CH₃ torsion in 1,1-dibromo-1-fluoroethane: the A–E splitting

The CH₃ group of 1,1-dibromo-1-fluoroethane (SMILES CC(F)(Br)Br) turns about its C–C bond. In cm⁻¹, on 2π-periodic functions,

H = −5.23 d²/dφ² + V, V = 1712(1 − cos 3φ)/2 + 11(1 − cos 6φ)/2.

V was fitted to MP2/def2-TZVP energies along a relaxed scan, and F = 5.23 comes from the reduced moment of inertia; the rounded numbers define H.

H mixes the waves exp(imφ) only within a class of m modulo 3. Let E_A and E_E be the lowest levels for m ≡ 0 and m ≡ 1, and bound δ = E_E − E_A. All claims are about this model, not about experiment.

Bounds, including derived ones, are rounded outwards (lower ones down, upper ones up). Widths, ratios and the difference of two Ritz values come from the printed numbers.

With c = cos 3φ, V = 867 − 856c − 11c² ≥ 0. The positive function exp(bc) has local energy Hψ/ψ = V + 47.07(bc − b²(1 − c²)). At b = 2.92 that is 465.6624 − 718.5556c + 390.3376c², least at c = 0.920, so by Barta's inequality both levels are at least 134.97.

In plane waves the diagonal is 5.23m² + 861.5, and m is coupled to m ± 3 by −428 and to m ± 6 by −2.75. For E_E keep the 7 waves m = −8, −5, −2, 1, 4, 7, 10, whose diagonal entries are 1196.22, 992.25, 882.42, 866.73, 945.18, 1117.77, 1384.5. The lowest eigenvector of this block is about (0.142, 0.344, 0.536, 0.576, 0.431, 0.226, 0.079), and gives E_E ≤ 145.1.

Since V ≥ 0 and E_E ≤ 145.1, on the omitted waves H − E_E is at least the diagonal matrix 5.23m² − 145.1, which is 487.73 at m = −11, 738.77 at m = 13, 879.98 at m = −14 and 1193.78 at m = 16, and larger beyond. Eliminating them (a Schur complement) therefore takes at most Σₘ H_am H_mb/(5.23m² − 145.1) from the block, as a matrix in a and b. The corners lose 428²/487.73 + 2.75²/879.98 = 375.59 at m = −8 and 428²/738.77 + 2.75²/1193.78 = 247.96 at m = 10; the off-diagonal entries beside them lose 2.41 and 1.59, and the diagonal loses 0.0155 at m = −5 and 0.0102 at m = 7. With 129.8 subtracted from its diagonal, the lowered block has the positive pivots 690.8, 594.3, 441.9, 318.5, 233.0, 188.1, 2.0. So E_E ≥ 129.8.

Keeping more waves of least |m| in each class gives (fewer than 3 do not bound δ, and are left out):

waves | E_A | E_E | δ | width/final δ | time
3 | ≤ 278.0 | ≤ 282.5 | no bound | – | 4 ms
5 | [−28, 168] | [−309, 170] | [−477, 198] | 6.8×10⁹ | 20 ms
7 | [134.0, 144.2] | [129.8, 145.1] | [−15, 12] | 2.7×10⁸ | 30 ms
9 | [140.27, 140.83] | [140.10, 140.95] | [−0.8, 0.7] | 1.5×10⁷ | 40 ms
11 | [140.522, 140.544] | [140.515, 140.553] | [−0.029, 0.031] | 600000 | 70 ms
13 | [140.52964, 140.53020] | [140.5294, 140.5306] | [−0.0008, 0.0010] | 18000 | 90 ms
15 | [140.5297991, 140.5298085] | [140.529796, 140.529817] | [−1.3×10⁻⁵, 1.8×10⁻⁵] | 310 | 100 ms
17 | [140.52980119, 140.52980131] | [140.52980126, 140.52980153] | [−0.5×10⁻⁷, 3.4×10⁻⁷] | 3.9 | 200 ms
19 | [140.52980121811, 140.52980121902] | [140.5298013173, 140.5298013198] | [0.982×10⁻⁷, 1.017×10⁻⁷] | 0.035 | 200 ms
21 | [140.5298012182494, 140.5298012182550] | [140.529801317781, 140.529801317798] | [9.9526×10⁻⁸, 9.9549×10⁻⁸] | 0.00023 | 300 ms
23 | [140.52980121825018, 140.52980121825021] | [140.52980131778379, 140.52980131778387] | [9.953358×10⁻⁸, 9.953369×10⁻⁸] | 1.1×10⁻⁶ | 300 ms

With 3 waves the omitted floor, 188.28 at |m| = 6, is not above the rounded upper bound 278, so E_A has no Schur bound. Barta's bound misses E_A by 5.6, or 5.6×10⁷ times δ, and the Schur bound overtakes it with 9 waves. The two levels' brackets separate with 19 waves. The difference of two Ritz values is no bound: with 17 waves it is 2.2×10⁻⁷. For 1,1-dibromo-1-fluoroethane the splitting is 2.9839 to 2.9840 kHz, 1.90×10⁻⁸ of the free rotor's value 5.23 cm⁻¹.

Changing one thing at a time:

change | waves | E_A | δ | lower end/9.953358×10⁻⁸
CD₃ (F = 2.63) | 29 | [100.32, 100.33] | [4.102×10⁻¹², 4.103×10⁻¹²] | 4.12×10⁻⁵
cos 6φ term dropped | 23 | [138.92, 138.93] | [1.07221×10⁻⁷, 1.07222×10⁻⁷] | 1.08
coefficient 1712 lowered to 1500 | 21 | [131.54, 131.55] | [4.192×10⁻⁷, 4.193×10⁻⁷] | 4.21
coefficient 1712 raised to 2000 | 23 | [151.90, 151.91] | [1.601×10⁻⁸, 1.602×10⁻⁸] | 0.161

Without the term in cos 6φ H is Mathieu's operator with q = 1712/47.07 ≈ 36.3714. The deep-well formula 282.42·√(2/π)·q^(3/4)·exp(−4√q) gives 1.114×10⁻⁷, which is 1.04 times the certified 1.07221×10⁻⁷.

Gaps and ratios use the printed bounds unless stated. Intermediate decimals and uncertified values are each rounded from full precision. The final splitting is the row with 23 waves.